Quantum free energy of a tilted quartic well at T = 1/2

With ħ and Boltzmann's constant 1, H = p²/2 + V on the whole line, and V = 2x⁴ + x. Bound F = −T ln Z, where Z = tr e^(−H/T).

Bounds are rounded outwards (lower ones down, upper ones up), and the gaps between them come from the printed numbers, unless stated otherwise.

Take a Gaussian state centred at −19/100 with variances 21/100 in x and 5/4 in p. By Wick, ⟨x⁴⟩ ≈ 0.1791, so ⟨H⟩ ≈ 0.6250 + 0.3582 − 0.1900 ≈ 0.7932. The variances' product is (n + ½)² = 21/80, and that Bose occupation n gives the entropy S = (n + 1)ln(n + 1) − n ln n ≈ 0.0667. Any state has ⟨H⟩ − TS ≥ F (Gibbs–Bogoliubov), so F ≤ 0.7599.

Oscillator states |n⟩ of frequency 12/5 about −1/5 have ⟨H⟩ ≈ 0.5208n² + 1.921n + 0.7636, whose lowest values are 0.764, 3.205, 6.689, 11.214, 16.780. By Peierls's inequality their Boltzmann factors sum to at most Z, so all those with n ≤ 39 together give F ≤ 0.7599.

From below, V = (8/5)x² + x − 8/25 + P with P = 2(x² − 2/5)² ≥ 0. Dropping P lowers every level, and leaves a harmonic well with floor −381/800 at −5/16 and ω² = 16/5. The floor plus T ln(2 sinh(ω/2T)), about −0.4763 + 0.8803, gives F ≥ 0.4040.

Golden–Thompson, tr e^(A+B) ≤ tr e^A e^B, puts F above its classical value: Z ≤ √(T/2π) ∫e^(−V/T). The first factor is 0.2821, and interval arithmetic puts the integral at most 1.7723, so F ≥ 0.3466. Keeping ω²(x + 1/4)²/2 with the kinetic energy, for ω = 2, Mehler's kernel gives Z ≤ √(ω/(2π sinh(ω/T))) ∫exp((κ(x + 1/4)² − V)/T) with κ = ω²/2 − Tω tanh(ω/2T) ≈ 1.036. The first factor is 0.1080, and with κ unrounded the integral is at most 2.5545, so F ≥ 0.6438.

Jensen's inequality for paths about their centroid (Feynman–Hibbs) smears V with variance 1/(12T) = 1/6 into 2x⁴ + 2x² + x + 1/6. The same formula then bounds Z from below, with an integral of at least 0.6727, so F ≤ 0.8310. Binding paths to their centroid with frequency ω = 5/2 (Feynman–Kleinert) cuts the variance to v = (T/ω²)(u coth u − 1) ≈ 0.122713, where u = ω/2T, and adds T ln(sinh u/u) − ω²v/2 ≈ 0.0584. The potential is then about 2x⁴ + 1.473x² + x + 0.1488. Unrounded, it gives an integral of at least 0.7906, so F ≤ 0.7503.

Another split, picked for its gap in a larger basis, is V = (16/3)x² + x − 32/9 + P with P = 2(x² − 4/3)². Now keep P, and let Π project on the harmonic well's lowest states. The levels of ΠHΠ bound F from above. Replacing P by the smaller PΠ(ΠPΠ)⁻¹ΠP (Bazley–Fox) bounds it from below, and changes only finitely many harmonic levels, so the rest sum exactly. Gaps are relative to the estimated mean energy above V's minimum, Δ ≈ 1.14.
states | F ≥ | F ≤ | gap/Δ | time
2 | 0.702 | 0.846 | 13% | <0.01 s
4 | 0.7321 | 0.7372 | 0.45% | <0.01 s
6 | 0.73311 | 0.73379 | 0.060% | <0.01 s
8 | 0.73316 | 0.73327 | 0.0096% | <0.01 s
12 | 0.7331768 | 0.7331784 | 0.00014% | <0.01 s
16 | 0.7331770 | 0.7331771 | 8.8×10⁻⁶% | <0.01 s
With 8 states the first levels lie in [0.7385, 0.7387], [3.0016, 3.0023], [5.900, 5.903], [9.22, 9.25], [12.87, 13.02]. With the first split, 12 states would leave an unrounded gap of 0.0072% of Δ.

These are the bounds on F over a range of temperatures, with each simple method's parameters chosen anew.
T | harmonic: F ≥ | classical: F ≥ | Mehler: F ≥ | 16 states | Gaussian: F ≤ | Peierls: F ≤ | Hibbs: F ≤ | Kleinert: F ≤
2 | −0.543 | −0.130 | −0.004 | [0.044, 0.045] | 0.133 | 0.114 | 0.051 | 0.047
1 | 0.235 | 0.379 | 0.570 | [0.634, 0.635] | 0.676 | 0.675 | 0.658 | 0.643
1/2 | 0.404 | 0.346 | 0.643 | [0.733, 0.734] | 0.760 | 0.760 | 0.831 | 0.751
1/4 | 0.417 | 0.169 | 0.609 | [0.738, 0.739] | 0.765 | 0.764 | 1.222 | 0.762
1/8 | 0.418 | −0.011 | 0.560 | [0.738, 0.739] | 0.765 | 0.764 | 3.070 | 0.763